Diffusion coefficient of an exclusion process with neighbour-dependent hopping

Each site of an infinite chain is empty (0) or holds a particle (1). Strings of adjacent sites change at these rates:
0100 ⇌ 0010: 2 both ways
0101 ⇌ 0011: 1 both ways
1100 ⇌ 1010: 1 both ways
1101 ⇌ 1011: 2 both ways
In equilibrium the sites are independent, and 0, 1 have probabilities 1/3, 2/3. Particles are conserved, so there is no gap: if nothing else is conserved, hydrodynamics predicts that a wave of small wave number k relaxes at the rate Dk². Bound the Green–Kubo coefficient D.

Bounds are rounded outwards (lower ones down, upper ones up). Percentages come from the printed bounds, and the one after “at least” is rounded down.

The density is 2/3, and the particle number's variance per site is χ = 2/9. By the Varadhan–Spohn formula, Dχ is the infimum of ΣPc(d + δG)². The sum is over the forward moves, of probability P, rate c and particle displacement d, and δG is the change in any weighted count G of local patterns. G = 0 gives Dχ ≤ (2/81)(2) + (4/81) + (4/81) + (8/81)(2) = 28/81, so D ≤ 14/9.

Upper bounds. Let N count a pattern, with * for any site. Scaling one count optimally removes b²/A, where b = ΣPc·d·δG and A = ΣPc·δG². For G = N(1*11) − N(11*1), the flux Pc splits by (d, δG) as (1, −1): 320/6561, (1, 0): 1420/6561, (1, 1): 448/6561, (1, 2): 80/6561. The distinct gains from a pattern of up to 4 sites that contains no 0, alone or less its mirror image:
G | b | A | D ≤
N(1*11) | 16/729 | 304/2187 | 1.540
N(1*11) − N(11*1) | 32/729 | 1088/6561 | 1.504

Lower bounds. Take other reversible rates a, of either sign, on the same moves, such that forward minus backward rates in a window equal h(window less its last site) − h(window less its first). Then ΣPa·δG = 0 for every G, and Cauchy–Schwarz gives Dχ ≥ (ΣPad)²/Σ(Pa²/c).
With each rule padded to 4 sites, take a = 2 for 0100→0010, 3 for 0101→0011, 3 for 1100→1010, 4 for 1101→1011. Then h = 2[*1*] + [*11] − [1*1] + [11*], where brackets test a pattern. So Dχ ≥ (20/27)²/(140/81), and D ≥ 10/7.
With each rule padded to 6 sites, take a = 9 for 001000→000100, 7 for 001001→000101, 7 for 101000→100100, 5 for 101001→100101, 7 for 001010→000110, 8 for 001011→000111, 5 for 101010→100110, 6 for 101011→100111, 7 for 011000→010100, 5 for 011001→010101, 8 for 111000→110100, 6 for 111001→110101, 8 for 011010→010110, 9 for 011011→010111, 9 for 111010→110110, 10 for 111011→110111. Then h = 9[**1**] − 2[**1*1] − 2[**11*] + 3[**111] + 2[*1**1] − 3[*1*11] − 2[*11**] + 3[*111*] + 2[1**1*] − 2[1*1**] − 3[11*1*] + 3[111**]. So Dχ ≥ (46/27)²/(6497/729), and D ≥ 1.465.

Optimizing over all patterns, or all such rates, within a window:
sites | independent choices of a | D ≥ | D ≤ | seconds
2 | – | – | 1.556 | <0.01
3 | – | – | 1.556 | <0.01
4 | 2 | 1.428 | 1.5033 | <0.01
5 | – | – | 1.4983 | 0.01
6 | 4 | 1.465 | 1.4965 | 0.05
7 | – | – | 1.4961 | 0.3
8 | 10 | 1.4903 | 1.4959 | 0.8
10 | 32 | 1.4938 | – | 1

So 1.4938 ≤ D ≤ 1.4959, a width of 0.14% of the upper bound. The uncorrelated estimate G = 0 is too high by at least 3.9%. With the same rates at other densities (a on 8 sites, G on 7):
density | bound from G = 0 | D ≥ | D ≤
2/11 | 1.703 | 1.674 | 1.677
2/5 | 1.520 | 1.443 | 1.451
6/7 | 1.756 | 1.736 | 1.738
18/19 | 1.901 | 1.897 | 1.898